Stretching zero-point energy of thietane 1,1-dioxide

Consider the 6 bonds to hydrogen of thietane 1,1-dioxide (SMILES O=S1(=O)CCC1), in one puckered conformation, leaving out all other motion: 1 and 2 are C–H (1.098 Å, a = 1.93 Å⁻¹); 3 and 4 are C–H (1.098 Å, a = 1.93 Å⁻¹); 5 is C–H (1.099 Å, a = 1.94 Å⁻¹); 6 is C–H (1.099 Å, a = 1.94 Å⁻¹). With Δrᵢ a bond's extension and aᵢ its Morse parameter, let xᵢ = aᵢΔrᵢ ∈ ℝ, pᵢ = −i∂/∂xᵢ and yᵢ = 1 − exp(−xᵢ). Wilson's kinetic matrix and B3LYP/def2-SVP force constants, rounded and without couplings under 0.4%, give symmetric matrices g and f. In cm⁻¹, H = p·gp + y·fy, with

p·gp = 67.5(p₁² + p₂² + p₃² + p₄²) + 68.2(p₅² + p₆²) − 3.8(p₁p₃ + p₂p₄) − 3.3p₅p₆,
y·fy = 36700(y₁² + y₂²) + 36500(y₃² + y₄²) + 35800(y₅² + y₆²) + 430y₅y₆.

Bound its lowest eigenvalue E. All claims are about this model, not about experiment.

Bounds, including any figure marked "at least", are rounded outwards (lower ones down, upper ones up); within lower bounds, ε and d·η/2 are rounded up, and the bonds' energies down. The percentages below come from the printed numbers.

Uncoupled, each bond would be a Morse oscillator with energy √(gᵢᵢfᵢᵢ) − gᵢᵢ/4, in all 2·1557.0532 + 2·1552.7587 + 1545.4992 + 1545.4992 = 9310.6222. Since |2gᵢⱼpᵢpⱼ| ≤ ε(gᵢᵢpᵢ² + gⱼⱼpⱼ²) for ε = |gᵢⱼ|/√(gᵢᵢgⱼⱼ), and likewise for f, paying for the cross terms leaves the shares (0.971, 0.971, 0.971, 0.971, 0.975, 0.975) of the gᵢᵢ and (1, 1, 1, 1, 0.993, 0.993) of the fᵢᵢ. So E ≥ 2·1534.55 + 2·1530.32 + 1520.86 + 1520.86 = 9171.46, and with one quantum in bond 5 the next level is at least 12113.43.

Completing a square with any vector field F(x) gives p·gp ≥ div F − F·g⁻¹F. Take F = N(y − η) for a matrix N with diagonal d, so that div F = Σdᵢ(1 − yᵢ), and put η = f⁻¹d/2. What remains is a quadratic form, and

E ≥ tr N − d·η/2 whenever f − Nᵀg⁻¹N ⪰ 0.

For N = diag(1551.6, 1551.6, 1547.3, 1547.3, 1548.1, 1548.1) that matrix has the pivots 1010, 1010, 4.87, 4.87, 638, 5.54, and E ≥ 9294 − 98.87. The choice N = √(gf) makes the matrix vanish. Its trace is half the sum of the harmonic frequencies 3096.3, 3098.8, 3098.8, 3153.2, 3187.7, 3187.7, which before their rounding is at least 9411.2431. It has d = (1573.77, 1573.77, 1569.48, 1569.48, 1562.37, 1562.37) and η = (0.0214, 0.0214, 0.0215, 0.0215, 0.0217, 0.0217), whose unrounded values give d·η/2 ≤ 101.3754.

From above, take the product of exp(−bᵢ(1 − mᵢ)xᵢ + bᵢyᵢ), with b = (23.32, 23.32, 23.25, 23.25, 22.91, 22.91) and means ⟨y⟩ = m = (0.0214, 0.0214, 0.0215, 0.0215, 0.0217, 0.0217). Its energy is 4604.604 (kinetic) + 4604.945 (variances) + 101.277 (m·fm). Ritz's method multiplies it by polynomials in y. Each distance below is to the best opposite bound, 9309.874847 or 9309.874848, relative to the anharmonic correction 101.3754.

method | bound | distance | time
N diagonal | ≥ 9195.13 | 113% | 20 ms
N on bonds that meet (12 entries) | ≥ 9309.8677 | 0.0071% | 30 ms
N full (36 entries) | ≥ 9309.8677 | 0.0071% | 5 ms
degree 0 (1 function) | ≤ 9310.83 | 0.94% | 30 ms
degree 2 (28 functions) | ≤ 9309.889 | 0.014% | 40 ms
degree 4 (210 functions) | ≤ 9309.874861 | 1.4×10⁻⁵% | 50 ms
degree 6 (924 functions) | ≤ 9309.874848 | 9.9×10⁻⁷% | 50 ms

Temple's inequality, with the variance 0.0009546 at degree 6 and the next level's bound 12113.43, gives E ≥ 9309.874847. That beats the full N. So 9309.874847 ≤ E ≤ 9309.874848 for thietane 1,1-dioxide, and the uncoupled value is too high by at least 0.74.

Forcing some entries of N to zero, and maximizing its trace again, shows what the 5 kinds of pair with the largest |NᵢⱼNⱼᵢ| are worth; the loss is the fall in the lower bound. Couplings are relative to the geometric mean of the diagonal, and the correlation of the y's is the Ritz state's.

pairs | bonds | in g | in f | correlation | loss
(1,3) (2,4) | C–H, C–H | −0.028 | 0 | −0.014 | 87
(5,6) | C–H, C–H | −0.024 | 0.006 | −0.015 | 28
(1,2) | C–H, C–H | 0 | 0 | 0.000 | <0.3
(1,4) (2,3) | C–H, C–H | 0 | 0 | 0.000 | <0.3
(1,5) (2,5) | C–H, C–H | 0 | 0 | 0.000 | <0.3

For other masses, recalculate the full N, and the Ritz value at degree 6 with b and m adapted to the new g. A deuteron on bond 1 makes g₁₁ = 36.37 and 8898.8725 ≤ E ≤ 8898.8804. A deuteron on bond 3 makes g₃₃ = 36.37 and 8900.0148 ≤ E ≤ 8900.0228. A deuteron on bond 5 makes g₅₅ = 36.75 and 8902.0003 ≤ E ≤ 8902.0080. A deuteron on bond 6 makes g₆₆ = 36.75 and 8902.0003 ≤ E ≤ 8902.0080. In this model deuterium therefore prefers bond 1 (C–H), by at least 1.1 cm⁻¹.

Gaps and ratios use the printed bounds unless stated. Intermediate decimals and uncertified values are each rounded from full precision. The final lower bound is from Temple's inequality.